The order of the low levels of two electrons on three charges 3/2 (line with spacings R and 2R, R = 2 bohr)

Two electrons move in the continuum around fixed point charges: X(1), X(2) and X(3) lie on a line in that order, with spacings R and 2R, where R = 2. In atomic units Ĥ = h₁ + h₂ + 1/r₁₂, with h = −∇²/2 − (3/2)/r_X(1) − (3/2)/r_X(2) − (3/2)/r_X(3). Energies omit the Coulomb energy among the centres, (9/4)/2 + (9/4)/4 + (9/4)/6 = 2.0625. The point group is C∞v, of whose rotations about the z axis only multiples of 45° are used to sort the states. Levels are numbered 1¹Σ⁺, 2¹Σ⁺, … in each sector. How much of their order can be proved?

Bounds are rounded outwards (lower ones down, upper ones up). Gaps come from the printed numbers.

The states of h below −0.49 are counted by the eigenvalues above 1 of its Birman–Schwinger kernel. Expanding that in 1518 Sturmians, with a bound on the rest, shows that eigenvalue number 27 is at most 0.991, so there are only 26: 10×σ + 5×π + 2×δ + φ. Gaussian orbitals |i⟩ approximate those, and 4×σ + 3×π more allow for correlation. Bounds on their residuals prove h ≥ Σ eᵢ|i⟩⟨i| − 0.49(1 − P), where P projects on all 36. These are the main ones used below, with their radius about the centre of charge, their mean inverse distance from each kind of centre (which shows where they sit) and their e:

orbital | √⟨r²⟩ | ⟨1/r_X(1)⟩ | ⟨1/r_X(2)⟩ | ⟨1/r_X(3)⟩ | e
1σ | 1.91 | 0.90 | 1.18 | 0.22 | −2.3696
2σ | 2.40 | 1.17 | 0.92 | 0.23 | −1.9001
3σ | 3.40 | 0.19 | 0.28 | 1.46 | −1.7583
1π | 2.67 | 0.46 | 0.52 | 0.21 | −1.1742
4σ | 2.8 | 0.31 | 0.52 | 0.42 | −1.0846

Without repulsion a configuration has its bare energy, the sum of its e. A state with an electron outside P is only known to lie above −2.3696 − 0.49 = −2.8596, a ceiling on every bound from these orbitals. Bazley's projection restores part of the repulsion: by Cauchy–Schwarz, 1/r₁₂ is at least the operator that is (Q r₁₂ Q)⁻¹ on a set Q of configurations and 0 elsewhere, so that replacement lowers every level. Here Q holds all 1296 products, and the true Ĥ in the same space gives upper bounds (44 s). Each gap is relative to the level's distance below the one-electron ion at −2.365.

level | leading configuration (uncertified) | its bare energy | lower | upper | gap
1¹Σ⁺ | (1σ)² 89% | −2.3696 − 2.3696 = −4.7392 | −4.071 | −4.037 | 2.0%
1³Σ⁺ | 1σ 3σ 89% | −2.3696 − 1.7583 = −4.1279 | −3.919 | −3.909 | 0.65%
2¹Σ⁺ | 1σ 3σ 93% | −2.3696 − 1.7583 = −4.1279 | −3.914 | −3.903 | 0.72%
2³Σ⁺ | 1σ 2σ 88% | −2.3696 − 1.9001 = −4.2697 | −3.804 | −3.786 | 1.3%
3¹Σ⁺ | 2σ 3σ 73% | −1.9001 − 1.7583 = −3.6584 | −3.483 | −3.445 | 3.5%
3³Σ⁺ | 2σ 3σ 98% | −1.9001 − 1.7583 = −3.6584 | −3.447 | −3.435 | 1.1%
4¹Σ⁺ | 1σ 2σ 68% | −2.3696 − 1.9001 = −4.2697 | −3.445 | −3.406 | 3.7%
5¹Σ⁺ | (2σ)² 64% | −1.9001 − 1.9001 = −3.8002 | −3.158 | −3.109 | 6.6%
1³Π | 1σ 1π 87% | −2.3696 − 1.1742 = −3.5438 | −3.150 | −3.137 | 1.7%
4³Σ⁺ | 1σ 4σ 94% | −2.3696 − 1.0846 = −3.4542 | −3.131 | −3.119 | 1.6%
1¹Π | 1σ 1π 69% | −2.3696 − 1.1742 = −3.5438 | −3.115 | −3.098 | 2.3%

The same calculation puts every other level at −3.084 or above, so exactly 5·1 + 1·2 + 4·3 + 1·6 = 25 states lie lower, counting each level's spin and spatial degeneracy. The proved order is 1¹Σ⁺ < {1³Σ⁺, 2¹Σ⁺} < 2³Σ⁺ < {3¹Σ⁺, 3³Σ⁺, 4¹Σ⁺} < {5¹Σ⁺, 1³Π, 4³Σ⁺, 1¹Π}, with chains of overlapping enclosures in braces. Within braces, 1³Π lies below 4³Σ⁺; 4³Σ⁺ lies below 1¹Π. Repulsion puts 3³Σ⁺ below 5¹Σ⁺, although 2σ 3σ starts 0.1418 above (2σ)².

Separate Temple–Lehmann bounds with correlated Gaussians narrow 1¹Σ⁺ to [−4.04023, −4.040104], 1³Σ⁺ to [−3.90989, −3.90974], 2¹Σ⁺ to [−3.90417, −3.90394], 2³Σ⁺ to [−3.78743, −3.78723] and 1³Π to [−3.139421, −3.138436]. That sharpens the order to 1¹Σ⁺ < 1³Σ⁺ < 2¹Σ⁺ < 2³Σ⁺ < {3¹Σ⁺, 3³Σ⁺, 4¹Σ⁺} < {5¹Σ⁺, 1³Π, 4³Σ⁺, 1¹Π}. Within braces, 1³Π lies below 4³Σ⁺; 4³Σ⁺ lies below 1¹Π.

Where one configuration makes up at least half of both a triplet and a singlet of the same symmetry, the best of these enclosures test Hund's rule. The means are those of the pure configuration in each spin:

configuration | levels | ⟨r₁₂⟩ | ⟨1/r₁₂⟩ | singlet − triplet | lower level
1σ 3σ | 1³Σ⁺, 2¹Σ⁺ | 4.75, 4.74 | 0.228, 0.242 | [0.00557, 0.00595] | triplet
1σ 2σ | 2³Σ⁺, 4¹Σ⁺ | 2.39, 1.46 | 0.477, 0.959 | [0.34223, 0.38143] | triplet
2σ 3σ | 3³Σ⁺, 3¹Σ⁺ | 5.18, 4.91 | 0.213, 0.262 | [−0.048, 0.002] | undecided
1σ 1π | 1³Π, 1¹Π | 2.65, 2.39 | 0.443, 0.542 | [0.023436, 0.041421] | triplet